Two-electron density-matrix bounds for cyanogen (NCCN), (12e, 12o)

The model geometry is linear, with these bond lengths in Å: C1–N1, C2–N2 1.15; C1–C2 1.38. H is the Coulomb Hamiltonian of 12 electrons in the 12 natural orbitals of a ¹Ag CASSCF/def2-SVP solution, with 7 inner orbitals (4 ag, 3 b₁u) kept full. This finite model is defined by its integrals in double precision, and its lower bounds say nothing about the continuum.

Orbitals (D2h labels; main atomic weights):
1 (b₁u): σ(C–N); N 2p 54%, C 2p 22%
2 (ag): σ(C–N); N 2p 56%, C 2p 25%
3 (b₂u), 4 (b₃u): π(C–N, C–C); C 2p 61%, N 2p 39%
5 (b₂g), 6 (b₃g): π(C–N); N 2p 63%, C 2p 37%
7 (b₂u), 8 (b₃u): π*(C–N); N 2p 60%, C 2p 39%
9 (b₂g), 10 (b₃g): π*(C–N, C–C); C 2p 62%, N 2p 36%
11 (b₁u): σ*(C–N, C–C); C 2s 50%, N 2p 23%
12 (ag): σ*(C–N); C 2s 32%, N 2p 23%, C 2p 21%

The determinant Φ with occupations |222222000000⟩ lies at −184.4353 hartree. E is H's lowest singlet eigenvalue, in millihartree (mEh) from there, and −E will be called the correlation energy. How closely does each positivity condition bound E, and what does it forbid?

Energy bounds are rounded outwards (lower ones down, upper ones up). The gaps and percentages that follow come from the printed numbers, and are rounded down where marked ≥.

⟨H⟩ is linear in the one- and two-electron density matrices (the moments), so its minimum under conditions that every state obeys is a lower bound, here certified in interval arithmetic. The minimizing moments are called the optimum. With annihilators a, occupations n = a†a and their total N, ⟨B†B⟩ ≥ 0 for any linear combination B of monomials aa (D), a†a† (Q) or a†a (G). For aaa (T1) or a†aa (T2), the three-electron terms cancel in ⟨B†B + BB†⟩ ≥ 0. The moments are spin-invariant, and obey the sum rules ⟨X(N − 12)⟩ = ⟨XS_z⟩ = 0 for X = 1 or a†a. So the 12 electrons form 21 singlet and 45 triplet pairs, as do the 12 holes. The 798 distinct moments fill blocks of these sizes.
operators | Ag | B₁g | B₂g | B₃g | Au | B₁u | B₂u | B₃u
D, Q, spin 0 | 18 | 8 | 8 | 8 | 8 | 12 | 8 | 8
D, Q, spin 1 | 6 | 8 | 8 | 8 | 8 | 12 | 8 | 8
G, spin 0 | 24 | 16 | 16 | 16 | 16 | 24 | 16 | 16
G, spin 1 | 24 | 16 | 16 | 16 | 16 | 24 | 16 | 16
T1, spin 1/2 | 74 | 64 | 74 | 74 | 64 | 74 | 74 | 74
T1, spin 3/2 | 26 | 32 | 26 | 26 | 32 | 26 | 26 | 26
T2, spin 1/2 | 224 | 192 | 224 | 224 | 192 | 224 | 224 | 224
T2, spin 3/2 | 100 | 96 | 100 | 100 | 96 | 100 | 100 | 100

H couples Φ by V = 158 mEh to a function with occupations |222112011000⟩ that lies Δ = 1451 above it, so those two alone reach about Δ/2 − √(V² + Δ²/4) = −17. Full CI (28,784 ¹Ag functions) gives a state Ψ with the leading weights |222222000000⟩ 0.867, |222112011000⟩ 0.013, |221221100100⟩ 0.013, |222211110000⟩ 0.011, |222220200000⟩ 0.0089, |222202020000⟩ 0.0089 and occupations 1.982, 1.981, 1.948, 1.948, 1.927, 1.927, 0.079, 0.079, 0.045, 0.045, 0.021, 0.017. Ψ proves E ≤ −250.558 and is numerically exact, so a lower bound's gap to that is its own slack. Among cheaper upper bounds, CISD (109 functions) gives −222, CISDT (779 functions) gives −222 and CISDTQ (3,662 functions) gives −248.74.

In the ladder, Pauli caps each spin orbital at one electron. An eigenvalue is the least value of a condition's mean square over B with coefficients of norm 1, and the last column has those below −10⁻⁵ of the next two conditions, at each optimum.
conditions | E ≥ | gap | gap over −E | seconds | eigenvalues
D | −18686 | 18435.442 | 7358% | 0.2 | Q −5.0, G −30
D+Pauli | −12634 | 12383.442 | 4942% | 0.2 | Q −1.0, G −10
DQ | −6847 | 6596.442 | 2633% | 0.2 | G −5.0, T1 −0.50
DG | −278.7 | 28.142 | 11% | 0.3 | Q −0.033, T1 −0.031
DQG | −272.4 | 21.842 | 8.7% | 0.4 | T1 −0.011, T2 −0.017
DQG+T1 | −263.50 | 12.942 | 5.2% | 1.1 | T2 −0.0065
DQG+T2 | −252.543 | 1.985 | 0.79% | 9.2 | –
DQG+T1+T2 | −252.543 | 1.985 | 0.79% | 11 | –

D alone lets orbital 2 [σ(C–N)] hold 5.82 electrons, and Pauli closes 33% of the D gap.

The D+Pauli optimum violates Q, for example on orbital 2 [σ(C–N)]. For B = a†₂↑a†₂↓, B†B = (1−n₂↑)(1−n₂↓) = 1 − n₂↑ − n₂↓ + n₂↑n₂↓ has the mean 0.001 in Ψ, but −0.964 in that optimum. In all, Q closes 47% of the D+Pauli gap. Imposing this inequality alone gains next to nothing.

The DQ optimum violates G, for example on orbitals 3 [π(C–N, C–C)] and 7 [π*(C–N)]. For B = a†₃↑a₇↑, B†B = (1−n₃↑)n₇↑ = n₇↑ − n₃↑n₇↑ has the mean 0.016 in Ψ, but −2.000 in that optimum. In all, G closes 99.7% of the DQ gap. Imposing this inequality alone gains next to nothing. All of G on these 2 orbitals gains next to nothing.

The DG optimum violates Q, for example on orbitals 5, 6 [π(C–N)] and 7, 8 [π*(C–N)]. Take B₁ = a†₈↑a†₈↓, B₂ = a†₇↑a†₇↓, B₃ = a†₆↑a†₆↓ and B₄ = a†₅↑a†₅↓.
rounded mean of | Ψ | DG
B₁†B₁ = (1−n₈↑)(1−n₈↓) = 1 − n₈↑ − n₈↓ + n₈↑n₈↓ | 0.937 | 0.934
B₂†B₂ = (1−n₇↑)(1−n₇↓) = 1 − n₇↑ − n₇↓ + n₇↑n₇↓ | 0.937 | 0.934
B₃†B₃ = (1−n₆↑)(1−n₆↓) = 1 − n₆↑ − n₆↓ + n₆↑n₆↓ | 0.014 | 0.018
B₄†B₄ = (1−n₅↑)(1−n₅↓) = 1 − n₅↑ − n₅↓ + n₅↑n₅↓ | 0.014 | 0.018
B₁†B₂ = a₈↓a₈↑a†₇↑a†₇↓ = a†₇↑a†₇↓a₈↓a₈↑ | 0.003 | 0.012
B₁†B₃ = a₈↓a₈↑a†₆↑a†₆↓ = a†₆↑a†₆↓a₈↓a₈↑ | −0.012 | −0.040
B₁†B₄ = a₈↓a₈↑a†₅↑a†₅↓ = a†₅↑a†₅↓a₈↓a₈↑ | −0.097 | −0.135
B₂†B₃ = a₇↓a₇↑a†₆↑a†₆↓ = a†₆↑a†₆↓a₇↓a₇↑ | −0.097 | −0.135
B₂†B₄ = a₇↓a₇↑a†₅↑a†₅↓ = a†₅↑a†₅↓a₇↓a₇↑ | −0.012 | −0.040
B₃†B₄ = a₆↓a₆↑a†₅↑a†₅↓ = a†₅↑a†₅↓a₆↓a₆↑ | 0.003 | −0.001
For B = B₁ + B₂ + 4B₃ + 4B₄, the last column gives ⟨B†B⟩ = 0.934 + 0.934 + 16×0.018 + 16×0.018 + 2×0.012 − 8×0.040 − 8×0.135 − 8×0.135 − 8×0.040 − 32×0.001 = −0.364, against 0.680 in Ψ. In all, Q closes 22% of the DG gap. Imposing this 4×4 block alone gains next to nothing. All of Q on these 4 orbitals gains next to nothing.

The DQG optimum violates T1, for example on orbitals 4 [π(C–N, C–C)], 8 [π*(C–N)] and 9 [π*(C–N, C–C)]. For B = a₉↑a₈↑a₄↑ (braces are anticommutators), {B†, B} = n₄↑n₈↑n₉↑ + (1−n₄↑)(1−n₈↑)(1−n₉↑) = 1 − n₄↑ − n₈↑ − n₉↑ + n₄↑n₈↑ + n₄↑n₉↑ + n₈↑n₉↑ has the mean 0.0016 in Ψ, but −0.0016 in that optimum. In all, T1 closes 41% of the DQG gap. Imposing this inequality alone gains next to nothing. All of T1 on these 3 orbitals gains next to nothing.

The DQG optimum violates T2, for example on orbitals 4 [π(C–N, C–C)], 5 [π(C–N)], 8 [π*(C–N)] and 9, 10 [π*(C–N, C–C)]. Take B₁ = a†₁₀↑a₈↑a₅↑ and B₂ = a†₁₀↑a₉↑a₄↑.
rounded mean of | Ψ | DQG
{B₁†, B₁} = n₅↑n₈↑(1−n₁₀↑) + (1−n₅↑)(1−n₈↑)n₁₀↑ = n₁₀↑ + n₅↑n₈↑ − n₅↑n₁₀↑ − n₈↑n₁₀↑ | 0.0173 | 0.0169
{B₂†, B₂} = n₄↑n₉↑(1−n₁₀↑) + (1−n₄↑)(1−n₉↑)n₁₀↑ | 0.0142 | 0.0035
{B₁†, B₂} = [(1−n₁₀↑) + n₁₀↑]a†₅↑a†₈↑a₉↑a₄↑ = a†₅↑a†₈↑a₉↑a₄↑ | −0.0133 | −0.0100
In the last column the cross term's size exceeds the Cauchy–Schwarz limit √(0.0169×0.0035) = 0.0077. For B = B₁ + 2B₂, ⟨B†B + BB†⟩ = 0.0169 + 4×0.0035 − 4×0.0100 = −0.0091, against 0.0209 in Ψ. In all, T2 closes 91% of the DQG gap. Imposing this 2×2 block alone gains next to nothing. All of T2 on these 5 orbitals gives E ≥ −272.1, or 1.5% of the gain from T2.

T2 closes 85% of the DQG+T1 gap. Its eigenvalue −0.0065 at that optimum belongs to B = 0.45 a†₆↑a₇↑a₃↑ + 0.31 a†₆↓a₇↑a₃↓ + 0.30 a†₁₀↓a₇↓a₇↑ + 0.25 a†₅↑a₈↑a₃↑ − 0.20 a†₅↑a₇↑a₄↑ + …

The optima's moments, here and above, are uncertified. In this selection, n with no arrow counts both spins, and S is an orbital's spin.
rounded mean of | Ψ | DQG+T1+T2 | DQG+T1 | DQG | DQ
n₁ | 1.982 | 1.982 | 1.980 | 1.978 | 1.000
n₂ | 1.981 | 1.981 | 1.980 | 1.979 | 1.000
n₃, n₄ | 1.948 | 1.946 | 1.944 | 1.939 | 1.000
n₅, n₆ | 1.927 | 1.925 | 1.916 | 1.912 | 1.000
n₇, n₈ | 0.079 | 0.082 | 0.093 | 0.099 | 1.000
n₉, n₁₀ | 0.045 | 0.046 | 0.048 | 0.051 | 1.000
n₁₁ | 0.021 | 0.021 | 0.022 | 0.023 | 1.000
n₁₂ | 0.017 | 0.017 | 0.018 | 0.018 | 1.000
a†₈↑a†₈↓a₅↓a₅↑ | −0.097 | −0.099 | −0.115 | −0.130 | 0.908
a†₇↑a†₇↓a₃↓a₃↑ | −0.066 | −0.067 | −0.062 | −0.058 | −0.986
a†₉↑a†₉↓a₅↓a₅↑ | −0.049 | −0.050 | −0.043 | −0.035 | −0.837
S₃·S₇ | −0.011 | −0.011 | −0.014 | −0.015 | 1.871
S₃·S₆ | −0.011 | −0.011 | −0.008 | −0.004 | 0.000

So −252.543 ≤ E ≤ −250.558. CISD provably holds at least 222/272.4 ≥ 81.4% of the correlation energy by DQG, and 222/252.543 ≥ 87.9% by DQG+T1+T2.